BH₃⁷⁺ as an irregular planar cluster: a lower bound from the local energy, built term by term

An electron moves around these fixed nuclei, with positions (x, y, z) in bohr:
  1: charge 5 at (−0.02, 0.01, 0)
  2: charge 1 at (0.05, −0.61, 0)
  3: charge 1 at (0.84, −0.63, 0)
  4: charge 1 at (1.22, −0.12, 0)
E is the ground-state energy. In atomic units, without the constant repulsion between the nuclei, H = −∇²/2 + V, where V is the sum over the nuclei of −(charge)/(distance from the nucleus). Write Δ for ∇².
A variational calculation with many Gaussians gives E ≈ −15.871 (computed). The task is to prove a lower bound without a basis set.

Terms that are alike share a coefficient, and are written as sums:
  Σ is over all the nuclei
  Σ_A is over nucleus 1
  Σ_B is over nucleus 2
  Σ_C is over nucleus 3
  Σ_D is over nucleus 4
  Σ_K is over the pair (1, 2), 0.62 apart
  Σ_L is over the pair (3, 4), 0.64 apart
  Σ_M is over the pair (2, 3), 0.79 apart
  Σ_N is over the pair (1, 4), 1.2 apart
Inside a sum, a is the electron's distance from the first nucleus and b from the second. So |∇a| = 1 and Δa = 2/a, and c = ∇a·∇b is the cosine of the angle between the directions to the two nuclei. Also r² = x² + y² + z².

The local energy of φ = exp(−S) is
  W = Hφ/φ = V + ΔS/2 − |∇S|²/2.
For any state ψ, integration by parts gives ⟨ψ|H − W|ψ⟩ = ∫|∇ψ − ψ∇φ/φ|²/2 ≥ 0, so E ≥ inf W (Barta's inequality). Here S must be finite inside the region. It may have cusps, but no kink across a surface, which would add a delta function to W. W is concave in the coefficients of S, so optimizing them is a convex problem with one constraint for each configuration, and only a few constraints are active. Adding a multiple of f to S changes W at the rate Δf/2 − ∇S·∇f. It can raise the best bound by at most its coefficient times the sum of these rates, weighted by the active constraints' Lagrange multipliers. Limits are for ε → 0⁺. Where W diverges, the constraint is that its leading coefficient is not negative, and the rates are those of that coefficient. The rates use the printed coefficients. Multipliers and optimized values are only computed. The multipliers add up to 1, apart from those where W diverges, and negligible ones are left out. “Proved” means that W ≥ the bound was verified for all configurations by interval arithmetic on boxes, with 1/r as a coordinate far away, and with each pole bounded through its coefficient. Proved bounds are rounded down, and the gaps and their percentages come from the bounds and E as printed.

Start with S = α Σ_A(a) + β Σ_B(a) + γ Σ_C(a) + δ Σ_D(a), a product of orbitals on all the nuclei. W's poles at the nuclei must not be negative, so α ≥ 5, β ≥ 1, γ ≥ 1 and δ ≥ 1. But far away all the ∇a are parallel, so |∇S|² tends to at least 64, and the best bound is only −32. S needs each cusp only near its own nucleus.

Each new term comes from a scan of simple ones, with additive constants sized from the variational calculation. Every candidate in turn is added, with all the coefficients roughly optimized, and one is picked by how close its bound comes to the computed E, with a penalty for a long formula. The other candidates shown are sampled afterwards, favouring those that gain, but leaving out any that beat it or nearly tie. Pairs of the candidates shown are tried too, though some may be skipped. A pair is kept only if it looks clearly better than those tried that include the term picked and have no tiny coefficient. The search also tries dropping a term that it added earlier. These tries are reported only when they are adopted.

Round 1. About 410 candidates are tried for a term ηf, including these:
  f = ln(10 Σ_A(exp(−2.5a)) + Σ_B(exp(−2.5a)) + Σ_C(exp(−2.5a)) + Σ_D(exp(−2.5a))).
  f = Σ_L(ab/(a + b)), Δf = Σ_L(2a/(b(a + b)) + 2b/(a(a + b)) + 2c/(a + b) − 2a(2 + c)/(a + b)² − 2b(2 + c)/(a + b)² + 4ab(1 + c)/(a + b)³).
  f = ln(Σ_A(exp(−5a)) + Σ_B(exp(−5a)) + 0.7 Σ_C(exp(−5a)) + Σ_D(exp(−5a))).
  f = ln(Σ_A(exp(−5a)) + 0.5 Σ_B(exp(−5a)) + Σ_C(exp(−5a)) + Σ_D(exp(−5a))).
With all the coefficients optimized again:
  f | best η | bound
  ln(10 Σ_A(exp(−2.5a)) + Σ_B(exp(−2.5a)) + Σ_C(exp(−2.5a)) + Σ_D(exp(−2.5a))) | −1.3 | −16.05
  Σ_L(ab/(a + b)) | 1.3 | −26.33
  ln(Σ_A(exp(−5a)) + Σ_B(exp(−5a)) + 0.7 Σ_C(exp(−5a)) + Σ_D(exp(−5a))) | −0.27 | −16.37
  ln(Σ_A(exp(−5a)) + 0.5 Σ_B(exp(−5a)) + Σ_C(exp(−5a)) + Σ_D(exp(−5a))) | −0.27 | −16.27
Keep ln(10 Σ_A(exp(−2.5a)) + Σ_B(exp(−2.5a)) + Σ_C(exp(−2.5a)) + Σ_D(exp(−2.5a))), so that S = α Σ_A(a) + β Σ_B(a) + γ Σ_C(a) + δ Σ_D(a) + η ln(10 Σ_A(exp(−2.5a)) + Σ_B(exp(−2.5a)) + Σ_C(exp(−2.5a)) + Σ_D(exp(−2.5a))).
With η = −1.3, δ = −0.04, γ = 0.1, β = 0.013 and α = 1.895, E ≥ −16.059 is proved, which leaves a gap of 0.19 to the computed E.
At the optimum, the active constraints are:
  (1) (0.04, −0.16, 0.25), 0.31 from nucleus 1: multiplier 0.635
  (2) (−0.05, 0.13, 0), 0.12 from nucleus 1: multiplier 0.36
  (3) (0.06, −0.65, 0), 0.041 from nucleus 2: multiplier 0.005

Round 2. About 410 candidates are tried for a term ζf, including these:
  f = Σ_N(ln(0.2 + ab)), Δf = Σ_N(2a/(b(0.2 + ab)) + 2b/(a(0.2 + ab)) + 2c/(0.2 + ab) − a²/(0.2 + ab)² − b²/(0.2 + ab)² − 2abc/(0.2 + ab)²).
  f = z²/√(0.2 + r²), Δf = −7z²/((0.2 + r²)√(0.2 + r²)) + 3r²z²/((0.2 + r²)²√(0.2 + r²)) + 2/√(0.2 + r²).
  f = Σ_K(ln(a + b)), Δf = Σ_K(2/(a(a + b)) + 2/(b(a + b)) − 2(1 + c)/(a + b)²).
  f = ln(Σ(1/(1 + a)²)), for which, with m for the sum, ∇m = Σ((−2/(1 + a)³)∇a), Δm = Σ(6/(1 + a)⁴ − 4/(a(1 + a)³)) and Δf = Δm/m − |∇m|²/m².
  f = Σ_M(ab/(a + b)), Δf = Σ_M(2a/(b(a + b)) + 2b/(a(a + b)) + 2c/(a + b) − 2a(2 + c)/(a + b)² − 2b(2 + c)/(a + b)² + 4ab(1 + c)/(a + b)³).
With all the coefficients optimized again:
  f | rates at (1), (2), (3) | weighted sum | best ζ | bound
  Σ_N(ln(0.2 + ab)) | −5.3, 4.0, −5.6 | −2.0 | −0.013 | −16.038
  z²/√(0.2 + r²) | −2.6, 2.1, 1.3 | −0.89 | −0.0091 | −16.051
  Σ_K(ln(a + b)) | −0.70, −3.7, 19 | −1.7 | −0.058 | −15.973
  ln(Σ(1/(1 + a)²)) | 0.71, −0.40, −17 | 0.22 | 0.10 | −16.042
  Σ_M(ab/(a + b)) | 0.927, −2.03, 16.4 | −0.060 | −0.25 | −16.046
Keep Σ_K(ln(a + b)), so that S = α Σ_A(a) + β Σ_B(a) + γ Σ_C(a) + δ Σ_D(a) + η ln(10 Σ_A(exp(−2.5a)) + Σ_B(exp(−2.5a)) + Σ_C(exp(−2.5a)) + Σ_D(exp(−2.5a))) + ζ Σ_K(ln(a + b)).
With ζ = −0.06, η = −1.25, δ = 0.04, γ = 0.002, β = 0.146 and α = 2.07, E ≥ −15.978 is proved, which leaves a gap of 0.11.
At the optimum, the active constraints are:
  (1) (0.16, −0.05, 0.36), 0.41 from nucleus 1: multiplier 0.53
  (2) (−0.1, 0.11, 0), 0.13 from nucleus 1: multiplier 0.28
  (3) (−0.01, −0.21, 0), 0.22 from nucleus 1: multiplier 0.19
  (4) (ε − 0.02, 0.01, 0), on nucleus 1: εW → α − 2.42η + 1.6ζ − 5 (to three digits), multiplier 0.63
  (5) (0.05 + ε, −0.61, 0), on nucleus 2: εW → β − 0.762η + 1.6ζ − 1 (to three digits), multiplier 0.068

Round 3. About 400 candidates are tried for a term κf, including these:
  f = Σ_N(1/(a² + b²)), Δf = Σ_N(−12/(a² + b²)² + 8a²/(a² + b²)³ + 8b²/(a² + b²)³ + 16abc/(a² + b²)³).
  f = Σ_L(1/(0.2 + ab)), Δf = Σ_L(−2a/(b(0.2 + ab)²) − 2b/(a(0.2 + ab)²) − 2c/(0.2 + ab)² + 2a²/(0.2 + ab)³ + 2b²/(0.2 + ab)³ + 4abc/(0.2 + ab)³).
  f = Σ_K((a − b)³), Δf = Σ_K(−6a²/b + 30a + 6b²/a − 30b − 12ac + 12bc).
  f = ln(Σ_A(exp(−5a)) + 0.5 Σ_B(exp(−5a)) + Σ_C(exp(−5a)) + Σ_D(exp(−5a))).
  f = ln(Σ_A(exp(−6a)) + Σ_B(exp(−6a)) + Σ_C(exp(−6a)) + 10 Σ_D(exp(−6a))).
  f = Σ_L(a/(a + b)), Δf = Σ_L(2/(a(a + b)) − 2(2 + c)/(a + b)² − 2a/(b(a + b)²) + 4a(1 + c)/(a + b)³).
With all the coefficients optimized again:
  f | rates at (1), (2), (3), (4), (5) | weighted sum | best κ | bound
  Σ_N(1/(a² + b²)) | 0.23, 3.1, 0.28, 0, 0 | 1.0 | 0.015 | −15.960
  Σ_L(1/(0.2 + ab)) | −0.20, 3.7, −1.1, 0, 0 | 0.72 | 0.022 | −15.963
  Σ_K((a − b)³) | −1.3, 6.1, −2.9, 1.2, −1.2 | 1.1 | 0.0035 | −15.971
  ln(Σ_A(exp(−5a)) + 0.5 Σ_B(exp(−5a)) + Σ_C(exp(−5a)) + Σ_D(exp(−5a))) | 13.3, −12.0, 1.54, −4.86, −4.42 | 0.62 | 0.033 | −15.955
  ln(Σ_A(exp(−6a)) + Σ_B(exp(−6a)) + Σ_C(exp(−6a)) + 10 Σ_D(exp(−6a))) | 17, −14, 3.5, −5.8, −5.8 | 1.7 | 0.015 | −15.956
  Σ_L(a/(a + b)) | −0.0647, −0.314, 0.658, 0, 0 | 0.0028 | no gain (meaning under about 1% of what is left to gain)
Keep ln(Σ_A(exp(−5a)) + 0.5 Σ_B(exp(−5a)) + Σ_C(exp(−5a)) + Σ_D(exp(−5a))), so that S = α Σ_A(a) + β Σ_B(a) + γ Σ_C(a) + δ Σ_D(a) + η ln(10 Σ_A(exp(−2.5a)) + Σ_B(exp(−2.5a)) + Σ_C(exp(−2.5a)) + Σ_D(exp(−2.5a))) + ζ Σ_K(ln(a + b)) + κ ln(Σ_A(exp(−5a)) + 0.5 Σ_B(exp(−5a)) + Σ_C(exp(−5a)) + Σ_D(exp(−5a))).
With κ = 0.033, ζ = −0.06, η = −1.45, δ = 0.04, γ = −0.006, β = 0.138 and α = 1.747, E ≥ −15.958 is proved, which leaves a gap of 0.087.
At the optimum, the active constraints are:
  (1) (0.11, −0.01, 0.34), 0.36 from nucleus 1: multiplier 0.7
  (2) (−0.08, −0.01, 0), 0.063 from nucleus 1: multiplier 0.11
  (3) (−0.107, 0.095, 0), 0.12 from nucleus 1: multiplier 0.09
  (4) (0.04, −0.4, 0), 0.21 from nucleus 2: multiplier 0.05
  (5) (−0.04, −0.15, 0), 0.16 from nucleus 1: multiplier 0.05
  (6) (0.05 + ε, −0.61, 0), on nucleus 2: εW → β − 0.762η + 1.6ζ − 4.42κ − 1 (to three digits), multiplier 0.055

Round 4. About 400 candidates are tried for a term νf, including these:
  f = Σ_D(1/(0.2 + a²)), Δf = Σ_D(8a²/(0.2 + a²)³ − 6/(0.2 + a²)²).
  f = Σ_N(ln(0.05 + (a − b)²)), Δf = Σ_N(4(a − b)/(a(0.05 + (a − b)²)) − 4(a − b)/(b(0.05 + (a − b)²)) + 4(1 − c)/(0.05 + (a − b)²) + 8(a − b)²(c − 1)/(0.05 + (a − b)²)²).
  f = Σ_D(1/(0.02 + a²)), Δf = Σ_D(8a²/(0.02 + a²)³ − 6/(0.02 + a²)²).
  f = Σ_L((a − b)⁴), Δf = Σ_L(8(a − b)³/a − 8(a − b)³/b + 24(1 − c)(a − b)²).
  f = ln(Σ(exp(−2.5a))), for which, with m for the sum, ∇m = Σ((−2.5 exp(−2.5a))∇a), Δm = Σ((6.25 − 5/a) exp(−2.5a)) and Δf = Δm/m − |∇m|²/m².
Two more from the sample are left out, because their weighted sums of rates are unreliable.
With all the coefficients optimized again:
  f | rates at (1), (2), (3), (4), (5), (6) | weighted sum | best ν | bound
  Σ_D(1/(0.2 + a²)) | 0.011, 3.5, 3.0, 0.60, 0.84, 0 | 0.73 | 0.033 | −15.934
  Σ_N(ln(0.05 + (a − b)²)) | 5.02, −23.0, −10.5, 2.44, −3.91, 0 | −0.035 | no gain
  Σ_D(1/(0.02 + a²)) | 0.25, 4.5, 3.7, 0.95, 1.2, 0 | 1.1 | 0.0043 | −15.950
  Σ_L((a − b)⁴) | 0.049, 0.0095, 0.044, −0.31, −0.075, 0 | 0.020 | 0.081 | −15.954
  ln(Σ(exp(−2.5a))) | 4.8, −19, −3.3, −8.3, −4.6, −1.8 | 0.23 | no gain
Keep Σ_D(1/(0.2 + a²)), so that S = α Σ_A(a) + β Σ_B(a) + γ Σ_C(a) + δ Σ_D(a) + η ln(10 Σ_A(exp(−2.5a)) + Σ_B(exp(−2.5a)) + Σ_C(exp(−2.5a)) + Σ_D(exp(−2.5a))) + ζ Σ_K(ln(a + b)) + κ ln(Σ_A(exp(−5a)) + 0.5 Σ_B(exp(−5a)) + Σ_C(exp(−5a)) + Σ_D(exp(−5a))) + ν Σ_D(1/(0.2 + a²)).
With ν = 0.033, κ = 0.04, ζ = −0.06, η = −1.5, δ = 0.09, γ = −0.042, β = 0.15 and α = 1.66, E ≥ −15.939 is proved, which leaves a gap of 0.068.
At the optimum, the active constraints are:
  (1) (0.15, −0.03, 0.34), 0.38 from nucleus 1: multiplier 0.43
  (2) (−0.18, 0.1, 0), 0.18 from nucleus 1: multiplier 0.26
  (3) (−0.06, −0.04, 0), 0.064 from nucleus 1: multiplier 0.13
  (4) (0.31, 0.01, 0), 0.33 from nucleus 1: multiplier 0.12
  (5) (0.05, −0.41, 0), 0.20 from nucleus 2: multiplier 0.06

Round 5. About 400 candidates are tried for a term τf, including these:
  f = Σ_L((a − b)⁴).
  f = Σ_A(a²/(1 + a)), Δf = Σ_A(6/(1 + a) − 6a/(1 + a)² + 2a²/(1 + a)³).
  f = x/(0.2 + r²), Δf = 8r²x/(0.2 + r²)³ − 10x/(0.2 + r²)².
  f = Σ_L((a − b)²/(a + b)²), Δf = Σ_L(4(a − b)/(a(a + b)²) − 4(a − b)/(b(a + b)²) + 4(1 − c)/(a + b)² − 4(a − b)²/(a(a + b)³) − 4(a − b)²/(b(a + b)³) + 12(1 + c)(a − b)²/(a + b)⁴).
One more from the sample is left out, because its weighted sum of rates is unreliable.
With all the coefficients optimized again:
  f | rates at (1), (2), (3), (4), (5) | weighted sum | best τ | bound
  Σ_L((a − b)⁴) | 0.053, 0.038, −0.020, 0.029, −0.33 | 0.014 | 0.063 | −15.934
  Σ_A(a²/(1 + a)) | −0.74, 0.67, 2.1, −0.35, −0.52 | 0.056 | no gain
  x/(0.2 + r²) | −5.7, 25, 22, −19, −1.5 | 4.5 | 0.0042 | −15.924
  Σ_L((a − b)²/(a + b)²) | 0.11, 0.071, −0.11, 0.25, −0.41 | 0.057 | 0.10 | −15.930
Keep x/(0.2 + r²), so that S = α Σ_A(a) + β Σ_B(a) + γ Σ_C(a) + δ Σ_D(a) + η ln(10 Σ_A(exp(−2.5a)) + Σ_B(exp(−2.5a)) + Σ_C(exp(−2.5a)) + Σ_D(exp(−2.5a))) + ζ Σ_K(ln(a + b)) + κ ln(Σ_A(exp(−5a)) + 0.5 Σ_B(exp(−5a)) + Σ_C(exp(−5a)) + Σ_D(exp(−5a))) + ν Σ_D(1/(0.2 + a²)) + τx/(0.2 + r²).
With τ = 0.004, ν = 0.036, κ = 0.034, ζ = −0.055, η = −1.46, δ = 0.09, γ = −0.013, β = 0.131 and α = 1.718, E ≥ −15.927 is proved, which leaves a gap of 0.056.

In all, S = 1.718 Σ_A(a) + 0.131 Σ_B(a) − 0.013 Σ_C(a) + 0.09 Σ_D(a) − 1.46 ln(10 Σ_A(exp(−2.5a)) + Σ_B(exp(−2.5a)) + Σ_C(exp(−2.5a)) + Σ_D(exp(−2.5a))) − 0.055 Σ_K(ln(a + b)) + 0.034 ln(Σ_A(exp(−5a)) + 0.5 Σ_B(exp(−5a)) + Σ_C(exp(−5a)) + Σ_D(exp(−5a))) + 0.036 Σ_D(1/(0.2 + a²)) + 0.004x/(0.2 + r²)
gives E ≥ −15.927. The gap is 0.35% of the binding energy, −E.